C₇⁴¹⁺ as a centred octahedron: a two-sided bound from Temple's inequality, with the next level bounded by Sturmians

An electron moves around these fixed nuclei, with positions (x, y, z) in bohr:
  1: charge 6 at (0, 0, 0)
  2: charge 6 at (0.36, 0, 0)
  3: charge 6 at (0, 0.36, 0)
  4: charge 6 at (−0.36, 0, 0)
  5: charge 6 at (0, −0.36, 0)
  6: charge 6 at (0, 0, 0.36)
  7: charge 6 at (0, 0, −0.36)
E is the ground-state energy. In atomic units, without the constant repulsion between the nuclei, H = −∇²/2 + V, where V is the sum over the nuclei of −(charge)/(distance from the nucleus). Write Δ for ∇².
A variational calculation with many Gaussians gives E ≈ −116.87 (computed). It guides the search, but the proof does not rely on it. The task is to bound E from both sides, without a basis set. Proved bounds are rounded outwards at each step, and the window comes from the printed bounds.

Let E₁ be the next level among states that are even in x, y and z, as the lowest one is. On these states (H − E)(H − E₁) ≥ 0, as no level lies between. For a trial state with mean ⟨H⟩ < E₁ and variance σ² = ⟨H²⟩ − ⟨H⟩², that gives
  ⟨H⟩ − σ²/(E₁ − ⟨H⟩) ≤ E ≤ ⟨H⟩ (Temple's inequality).
E₁ may be replaced by a proved lower bound that is still above ⟨H⟩, but not by a variational estimate, which is too high. So first bound E₁ from below.

Let T = (k² − ∇²)/2. By the Birman–Schwinger principle, H has as many levels below −k²/2 as −kT⁻¹V has eigenvalues above k. For one nucleus of charge Z, that operator's eigenvalues are Z/n, and its eigenfunctions are the Sturmians of shell n, which are hydrogen-like orbitals that all have the exponent k. Keep the shells n ≤ N on each nucleus, and raise its other eigenvalues to Z/(N + 1). In the inner product ⟨f|T|g⟩, that gives
  −kT⁻¹V ≤ C + F,
where the number C is the sum of Z/(N + 1) over the nuclei, and F is the sum of Z(1/n − 1/(N + 1)) times the projection on each shell that is kept. F has finite rank, so its eigenvalues are those of a small matrix of the Sturmians' overlaps. These are polynomials times exponentials, such as (1 + kR) exp(−kR) for two 1s Sturmians a distance R apart. If C plus F's second largest eigenvalue on these states is at most k, then E₁ ≥ −k²/2. Each step tries one more shell on each group of nuclei, up to N = 3, and keeps the best if it gains enough. Here are the smallest such k, rounded up, as shells are added, where N is listed for the groups of nuclei {1} and {2, 3, 4, 5, 6, 7}:
  N | size of the matrix | C | k | F's two largest eigenvalues | −k²/2, rounded down
  1, 1 | 4 | 21.000 | 24 | 3.013, 3.000 | −288.0
  2, 1 | 5 | 20.000 | 23.1 | 4.000, 3.002 | −266.9
  1, 2 | 10 | 15.000 | 19 | 4.017, 3.995 | −180.5 (kept)
  2, 2 | 11 | 14.000 | 18 | 4.156, 3.992 | −162.0
  1, 3 | 22 | 12.000 | 16.5 | 4.631, 4.488 | −136.2 (kept)
  2, 3 | 23 | 11.000 | 15.5 | 5.160, 4.484 | −120.2 (kept)
  3, 3 | 26 | 10.500 | 15.1 | 5.723, 4.544 | −114.1 (kept)
At k = 15.1, the condition was verified in interval arithmetic, which proves E₁ ≥ −114.1.

Terms that are alike share a coefficient, and are written as sums:
  Σ is over all the nuclei
  Σ_A is over nucleus 1
  Σ_B is over nuclei 2, 3, 4, 5, 6 and 7
  Σ_K is over the pairs (1, 2), (1, 3), (1, 4), (1, 5), (1, 6) and (1, 7), 0.36 apart
  Σ_L is over the pairs (2, 3), (2, 5), (2, 6), (2, 7), (3, 4), (3, 6), (3, 7), (4, 5), (4, 6), (4, 7), (5, 6) and (5, 7), 0.51 apart
  Σ_T is over the triples (1, 2, 3), (1, 2, 5), (1, 2, 6), (1, 2, 7), (1, 3, 4), (1, 3, 6), (1, 3, 7), (1, 4, 5), (1, 4, 6), (1, 4, 7), (1, 5, 6) and (1, 5, 7)
  Σ_U is over the triples (2, 3, 6), (2, 3, 7), (2, 5, 6), (2, 5, 7), (3, 4, 6), (3, 4, 7), (4, 5, 6) and (4, 5, 7)
Inside a sum, a, b and d are the electron's distances from the first, second and third nucleus. So |∇a| = 1 and Δa = 2/a, and c = ∇a·∇b is the cosine of the angle between the directions to the two nuclei. Also r² = x² + y² + z².

Now take ψ = P, with P a combination of Slater-like functions, so that Hψ = VP − ΔP/2. The variance is the mean square of Hψ/ψ − ⟨H⟩, the deviation of the local energy. The tables of regions show where that is large, but do not steer the search. Each round scans a fixed list of functions, with exponents and constants sized from the variational calculation, skipping any that are nearly combinations of those in use. Of the candidates that do not raise ⟨H⟩ too far, it keeps the one that gives the least σ². The others shown are sampled afterwards, favouring a low σ² or ⟨H⟩ but leaving out near-ties with the one kept. These rounds are only computed, and the last state is then treated rigorously.

Using the computed E, draw an exponent at random near 0.9√(−2E), and round it. Start with equal orbitals on all the nuclei, P = Σ(exp(−14a)).
Then ⟨H⟩ ≈ −80 and σ² ≈ 11000. As ⟨H⟩ is above −114.1, this gives no lower bound yet.

Round 1. The variance comes from these regions:
  region | probability | share of σ² | mean deviation there
  within 0.1 of nucleus 1 | 7% | 10% | 20
  within 0.1 of nucleus 2, 3, 4, 5, 6 or 7 | 39% | 75% | 70
  in between | 53% | 15% | −50
  over 0.3 from every nucleus | 1% | under 0.5% | −60
Some of the candidates have these Laplacians:
  f = Σ_L((a − b) exp(−14a) + (b − a) exp(−14b)), Δf = Σ_L((2/a − 2/b − 56 + 28b/a + 196a − 196b + 28c) exp(−14a) + (−2/a + 2/b − 56 + 28a/b − 196a + 196b + 28c) exp(−14b)).
  f = Σ_A(a² exp(−14a)), Δf = Σ_A((6 − 84a + 196a²) exp(−14a)).
  f = Σ_K((a + b) exp(−7a − 7b)), Δf = Σ_K((2/a + 2/b − 56 − 14a/b − 14b/a + 98a + 98b − 28c + 98ac + 98bc) exp(−7a − 7b)).
With the coefficients that minimize σ² for each of the 78 candidates, the results include:
  function | its coefficient | ⟨H⟩ | σ²
  Σ_L((a − b) exp(−14a) + (b − a) exp(−14b)) | 0.38 | −105.14 | 4740
  Σ_T(exp(−4.7a − 4.7b − 4.7d)) | 32 | −116.65 | 39.1
  Σ_T((a + b + d) exp(−4.7a − 4.7b − 4.7d)) | 21 | −116.09 | 74.2
  Σ_A(a² exp(−14a)) | 440 | −111.27 | 999
  Σ_K((a + b) exp(−7a − 7b)) | 58 | −116.58 | 27.6
Keep Σ_K((a + b) exp(−7a − 7b)). Rounded, P = Σ(exp(−14a)) + 60 Σ_K((a + b) exp(−7a − 7b)).
Then ⟨H⟩ ≈ −116.59 and σ² ≈ 28. Temple's correction is about 28/2.5 ≈ 11.

Round 2. The variance comes from these regions:
  region | probability | share of σ² | mean deviation there
  within 0.1 of nucleus 1 | 11% | 74% | −9
  within 0.1 of nucleus 2, 3, 4, 5, 6 or 7 | 6% | 11% | 4
  in between | 81% | 14% | 0.9
  over 0.3 from every nucleus | 2% | 1% | 3.3
Some of the candidates have these Laplacians:
  f = Σ_K((a − b)² exp(−7a − 7b)), Δf = Σ_K((4(a − b)/a − 14(a − b)²/a − 4(a − b)/b − 14(a − b)²/b + 4(1 − c) + 98(1 + c)(a − b)²) exp(−7a − 7b)).
  f = Σ_K(ab exp(−7a − 7b)), Δf = Σ_K((2a/b + 2b/a − 14a(2 + c) − 14b(2 + c) + 2c + 98ab(1 + c)) exp(−7a − 7b)).
  f = r² exp(−14√(0.03 + r²)), Δf = (6 + 196r⁴/(0.03 + r²) + 14r⁴/((0.03 + r²)√(0.03 + r²)) − 98r²/√(0.03 + r²)) exp(−14√(0.03 + r²)).
  f = Σ_B(a exp(−14a)), Δf = Σ_B((2/a − 56 + 196a) exp(−14a)).
With the coefficients that minimize σ² for each of the 77 candidates, the results include:
  function | its coefficient | ⟨H⟩ | σ²
  Σ_K((a − b)² exp(−7a − 7b)) | 90 | −116.761 | 5.52
  Σ_K(ab exp(−7a − 7b)) | −310 | −116.843 | 2.77
  r² exp(−14√(0.03 + r²)) | −340 | −116.745 | 22.4
  Σ_B(a exp(−14a)) | 1.5 | −116.523 | 26.9
Keep Σ_K(ab exp(−7a − 7b)). Rounded, P = Σ(exp(−14a)) + 220 Σ_K((a + b) exp(−7a − 7b)) − 310 Σ_K(ab exp(−7a − 7b)).
Then ⟨H⟩ ≈ −116.84 and σ² ≈ 2.8. Temple's correction is about 2.8/2.7 ≈ 1.0.

Round 3. The variance comes from these regions:
  region | probability | share of σ² | mean deviation there
  within 0.1 of nucleus 1 | 14% | 9% | −0.4
  within 0.1 of nucleus 2, 3, 4, 5, 6 or 7 | 5% | 34% | 3.5
  in between | 80% | 52% | −0.1
  over 0.3 from every nucleus | 1% | 5% | −3.3
Some of the candidates have these Laplacians:
  f = Σ_L((a − b)² exp(−7a − 7b)), Δf = Σ_L((4(a − b)/a − 14(a − b)²/a − 4(a − b)/b − 14(a − b)²/b + 4(1 − c) + 98(1 + c)(a − b)²) exp(−7a − 7b)).
  f = Σ_K(exp(−2.8a − 11.2b)), Δf = Σ_K((−5.6/a − 22.4/b + 7.84(17 + 8c)) exp(−2.8a − 11.2b)).
  f = Σ_A(exp(−20a)), Δf = Σ_A((400 − 40/a) exp(−20a)).
  f = Σ_A(exp(−14a)/(0.5 + a)), Δf = Σ_A((−28/(a(0.5 + a)) + 196/(0.5 + a) − 2/(a(0.5 + a)²) + 28/(0.5 + a)² + 2/(0.5 + a)³) exp(−14a)).
With the coefficients that minimize σ² for each of the 76 candidates, the results include:
  function | its coefficient | ⟨H⟩ | σ²
  Σ_L((a − b)² exp(−7a − 7b)) | −22 | −116.862 | 1.27
  Σ_K(exp(−2.8a − 11.2b)) | −1.6 | −116.855 | 1.85
  Σ_A(exp(−20a)) | 0.60 | −116.840 | 2.47
  Σ_A(exp(−14a)/(0.5 + a)) | 0.47 | −116.840 | 2.39
Keep Σ_L((a − b)² exp(−7a − 7b)). Rounded, P = Σ(exp(−14a)) + 100 Σ_K((a + b) exp(−7a − 7b)) − 130 Σ_K(ab exp(−7a − 7b)) − 20 Σ_L((a − b)² exp(−7a − 7b)).
Then ⟨H⟩ ≈ −116.86 and σ² ≈ 1.3. Temple's correction is about 1.3/2.8 ≈ 0.46.

Round 4. The variance comes from these regions:
  region | probability | share of σ² | mean deviation there
  within 0.1 of nucleus 1 | 14% | 1% | −0.06
  within 0.1 of nucleus 2, 3, 4, 5, 6 or 7 | 5% | 33% | 0.9
  in between | 80% | 62% | within ±0.05
  over 0.3 from every nucleus | 1% | 4% | −2.0
Some of the candidates have these Laplacians:
  f = Σ_A(exp(−40a)), Δf = Σ_A((1600 − 80/a) exp(−40a)).
  f = Σ_L(ab exp(−10a − 10b)), Δf = Σ_L((2a/b + 2b/a − 20a(2 + c) − 20b(2 + c) + 2c + 200ab(1 + c)) exp(−10a − 10b)).
  f = Σ_K(exp(−7a − 7b)), Δf = Σ_K((−14/a − 14/b + 98 + 98c) exp(−7a − 7b)).
  f = Σ_K(exp(−7a − 14b)), Δf = Σ_K((−14/a − 28/b + 245 + 196c) exp(−7a − 14b)).
With the coefficients that minimize σ² for each of the 74 candidates, the results include:
  function | its coefficient | ⟨H⟩ | σ²
  Σ_A(exp(−40a)) | no gain (meaning under about 1%)
  Σ_L(ab exp(−10a − 10b)) | −200 | −116.8682 | 0.753
  Σ_K(exp(−7a − 7b)) | 4.9 | −116.8668 | 0.625
  Σ_U(abd exp(−4.7a − 4.7b − 4.7d)) | no gain
  Σ_K(exp(−7a − 14b)) | 4.3 | −116.8677 | 0.528
Keep Σ_K(exp(−7a − 14b)). Rounded, P = Σ(exp(−14a)) + 100 Σ_K((a + b) exp(−7a − 7b)) − 130 Σ_K(ab exp(−7a − 7b)) − 35 Σ_L((a − b)² exp(−7a − 7b)) + 4 Σ_K(exp(−7a − 14b)).
Then ⟨H⟩ ≈ −116.87 and σ² ≈ 0.54. Temple's correction is about 0.54/2.8 ≈ 0.19.

Round 5. The variance comes from these regions:
  region | probability | share of σ² | mean deviation there
  within 0.1 of nucleus 1 | 14% | 3% | −0.08
  within 0.1 of nucleus 2, 3, 4, 5, 6 or 7 | 5% | 16% | −0.7
  in between | 80% | 73% | 0.1
  over 0.3 from every nucleus | 1% | 8% | −1.7
Some of the candidates have these Laplacians:
  f = Σ_B(a² exp(−20a)), Δf = Σ_B((6 − 120a + 400a²) exp(−20a)).
  f = Σ_A(exp(−14a)/(0.2 + a)), Δf = Σ_A((−28/(a(0.2 + a)) + 196/(0.2 + a) − 2/(a(0.2 + a)²) + 28/(0.2 + a)² + 2/(0.2 + a)³) exp(−14a)).
  f = Σ_L(exp(−10a − 10b)), Δf = Σ_L((−20/a − 20/b + 200 + 200c) exp(−10a − 10b)).
  f = Σ_K(ab exp(−10a − 10b)), Δf = Σ_K((2a/b + 2b/a − 20a(2 + c) − 20b(2 + c) + 2c + 200ab(1 + c)) exp(−10a − 10b)).
With the coefficients that minimize σ² for each of the 71 candidates, the results include:
  function | its coefficient | ⟨H⟩ | σ²
  Σ_U(exp(−4.7a − 4.7b − 4.7d)) | −5.3 | −116.8696 | 0.333
  Σ_B(a² exp(−20a)) | −12 | −116.8678 | 0.481
  Σ_A(exp(−14a)/(0.2 + a)) | no gain
  Σ_L(exp(−10a − 10b)) | −12 | −116.8702 | 0.202
  Σ_K(ab exp(−10a − 10b)) | no gain
  Σ_K((a − b)² exp(−7a − 7b)) | no gain
Keep Σ_L(exp(−10a − 10b)). Rounded, P = Σ(exp(−14a)) + 109 Σ_K((a + b) exp(−7a − 7b)) − 136 Σ_K(ab exp(−7a − 7b)) − 34 Σ_L((a − b)² exp(−7a − 7b)) + 7 Σ_K(exp(−7a − 14b)) − 12 Σ_L(exp(−10a − 10b)).
Then ⟨H⟩ ≈ −116.870 and σ² ≈ 0.21. Temple's correction is about 0.21/2.8 ≈ 0.075.

Round 6. The variance comes from these regions:
  region | probability | share of σ² | mean deviation there
  within 0.1 of nucleus 1 | 15% | 20% | 0.1
  within 0.1 of nucleus 2, 3, 4, 5, 6 or 7 | 4% | 33% | −0.5
  in between | 80% | 39% | 0.02
  over 0.3 from every nucleus | 1% | 8% | −1.1
Some of the candidates have these Laplacians:
  f = Σ_K((b² − a²) exp(−40b)), Δf = Σ_K((80a²/b − 240b − 1600a² + 160ac + 1600b²) exp(−40b)).
  f = Σ_L((a² − b²) exp(−40a) + (b² − a²) exp(−40b)), Δf = Σ_L((−240a + 80b²/a + 1600a² − 1600b² + 160bc) exp(−40a) + (80a²/b − 240b − 1600a² + 160ac + 1600b²) exp(−40b)).
  f = Σ_K((a² − b²) exp(−20a)), Δf = Σ_K((−120a + 40b²/a + 400a² − 400b² + 80bc) exp(−20a)).
  f = Σ_B(exp(−14a)/(0.5 + a)), Δf = Σ_B((−28/(a(0.5 + a)) + 196/(0.5 + a) − 2/(a(0.5 + a)²) + 28/(0.5 + a)² + 2/(0.5 + a)³) exp(−14a)).
With the coefficients that minimize σ² for each of the 66 candidates, the results include:
  function | its coefficient | ⟨H⟩ | σ²
  Σ_K((b² − a²) exp(−40b)) | 0.43 | −116.87077 | 0.0723
  Σ_L((a² − b²) exp(−40a) + (b² − a²) exp(−40b)) | 0.054 | −116.87074 | 0.0782
  Σ_K((a² − b²) exp(−20a)) | −0.30 | −116.87056 | 0.146
  Σ_B(exp(−14a)/(0.5 + a)) | −0.13 | −116.87057 | 0.125
Keep Σ_K((b² − a²) exp(−40b)). Rounded, P = Σ(exp(−14a)) + 85 Σ_K((a + b) exp(−7a − 7b)) − 99 Σ_K(ab exp(−7a − 7b)) − 33 Σ_L((a − b)² exp(−7a − 7b)) + 6.6 Σ_K(exp(−7a − 14b)) − 10 Σ_L(exp(−10a − 10b)) + 0.43 Σ_K((b² − a²) exp(−40b)).
Then ⟨H⟩ ≈ −116.871 and σ² ≈ 0.074. Temple's correction is about 0.074/2.8 ≈ 0.026.
One more round still finds a gain, but only six rounds were planned, so stop here.

For the last state kept, integration with interval arithmetic on boxes, with separate bounds at the nuclei and far away, gives −116.8729 ≤ ⟨H⟩ ≤ −116.8686 and σ² ≤ 0.0751. Temple's correction is at most 0.0751/2.76 ≤ 0.0273, which proves −116.9002 ≤ E ≤ −116.8686, a window of 0.032.